The head of the 2 ← 0 band of ²³Na⁸¹Br

For the ¹Σ⁺ state of ²³Na⁸¹Br, let ρ = r/(2.519 Å) > 0 be the scaled bond length and z = 1 − 1/ρ. At rotational quantum number J, in cm⁻¹,

H_J = 0.1484(−d²/dρ² + J(J + 1)/ρ²) + V, V = 145000z² − 157000z³ − 10000z⁴ + 2700000z⁶.

The constant B = 0.1484 belongs to the reduced mass 17.903 u. V was fitted to CCSD(T)/def2-TZVPP energies from 2.23 to 2.96 Å (rms error 0.6 cm⁻¹ about its unrounded minimum) and made to keep a single well outside that range; the rounded numbers define H_J.

Its eigenvalues are E(v, J), v = 0, 1, …. The R branch has lines R(J) = E(2, J + 1) − E(0, J). Find a J at which they stop rising and turn back, and prove it. All claims are about this model, not about experiment.

Bounds, including derived ones, are rounded outwards (lower ones down, upper ones up). Widths come from the rounded bounds, not all of which are printed.

An uncertified grid solution has rotational constants B₀ = 0.147931 and B₂ = 0.146063. With m = J + 1 the lines are then near 579.30 + 0.293994m − 0.001868m², highest at J ≈ 77.7. The centrifugal term −4Dm³, with D = 0.1484²/145000 = 1.52×10⁻⁷, moves this to 74.9, and the grid's own lines peak at J = 75. A proof needs opposite signs for

R(75) − R(74) = E(2, 76) − E(2, 75) − E(0, 75) + E(0, 74),
R(76) − R(75) = E(2, 77) − E(2, 76) − E(0, 76) + E(0, 75).

Upper bounds alone decide neither. Sharp lower bounds up to v = 2 need a rough one on v = 3. Sturm's theorem gives V ≥ 115600z² on z < 1. This Kratzer potential has the exact levels 115600·(1 − g/n²), with g = 115600/0.1484 = 778975.741 and n = v + ½ + √(g + (J + ½)²). Hence E(3, 74) ≥ 1719.6 (n = 889.234718), E(3, 75) ≥ 1741.2 (n = 889.319390), E(3, 76) ≥ 1763.2 (n = 889.405182) and E(3, 77) ≥ 1785.5 (n = 889.492094).

At J = 76, the 3 functions ρ^(977.3 + k) exp(−966ρ), k = 0, 1, 2, have Ritz values θ = 1006.926, 1292.405, 1575.510, rounded up. The residuals (H − θᵢ)φᵢ of the Ritz vectors have the Gram matrix

G ≈ [18.58, −4.968, 0.8153; −4.968, 76.93, −23.27; 0.8153, −23.27, 184.6].

The distances to 1763.2 are d = 756.3, 470.8, 187.7. Lehmann's lower bounds are the eigenvalues of the matrix form of Temple's formula,

θᵢδᵢⱼ − Gᵢⱼ/√(dᵢdⱼ) ≈ [1006.901, 0.008, −0.002; 0.008, 1292.241, 0.078; −0.002, 0.078, 1574.526],

namely E(0, 76) ≥ 1006.900, E(1, 76) ≥ 1292.241 and E(2, 76) ≥ 1574.525.

The table's first two rows take their upper bounds from ρ^977.3 to ρ^979.3, times exp(−966ρ), and each later row adds one power at either end. Widths of enclosures are relative to 2B = 0.2968, the spacing of lines near the band's origin. Bounds that are not printed are kept to 7 decimals. Lehmann's times leave out optimizing the Kratzer potential and the exponents.

lower bounds | width of E(0, 76) | width of E(2, 76) | R(75) − R(74) | R(76) − R(75) | time
Kratzer | 5230% | 23100% | [−85, 85] | [−85, 85] | 200 ms
Lehmann, 3 functions | 8.8% | 332% | [−1.1, 1.1] | [−1.1, 1.1] | 40 ms
Lehmann, 5 functions | 0.0066% | 325% | [−1.0, 1.0] | [−1.0, 1.0] | 40 ms
Lehmann, 7 functions | 0.00024% | 0.40% | [0.0012, 0.0037] | [−0.0027, −0.0003] | 40 ms
Lehmann, 9 functions | 3.4×10⁻⁵% | 0.0025% | [0.002466, 0.002480] | [−0.001513, −0.001495] | 40 ms
Lehmann, 11 functions | 3.4×10⁻⁵% | 0.00027% | [0.0024732, 0.0024749] | [−0.0015040, −0.0015023] | 50 ms

Both signs are first decided with 7 functions. The last row gives

J | E(0, J) | E(2, J + 1) | R(J)
74 | [962.7522648, 962.7522649] | [1553.3587092, 1553.3587099] | [590.6064443, 590.6064451]
75 | [984.6855309, 984.6855310] | [1575.2944493, 1575.2944501] | [590.6089183, 590.6089192]
76 | [1006.9042603, 1006.9042604] | [1597.5116756, 1597.5116763] | [590.6074152, 590.6074160]

So the R branch of ²³Na⁸¹Br turns back at J = 75, about 11.3 cm⁻¹ above the band's origin. The rigid estimate 77.7 is 3 lines too late, and the corrected one, 74.9, names the right line.

Gaps and ratios use the printed bounds unless stated. Intermediate decimals and uncertified values are each rounded from full precision, but the formula for the lines and both estimates of J use the printed constants.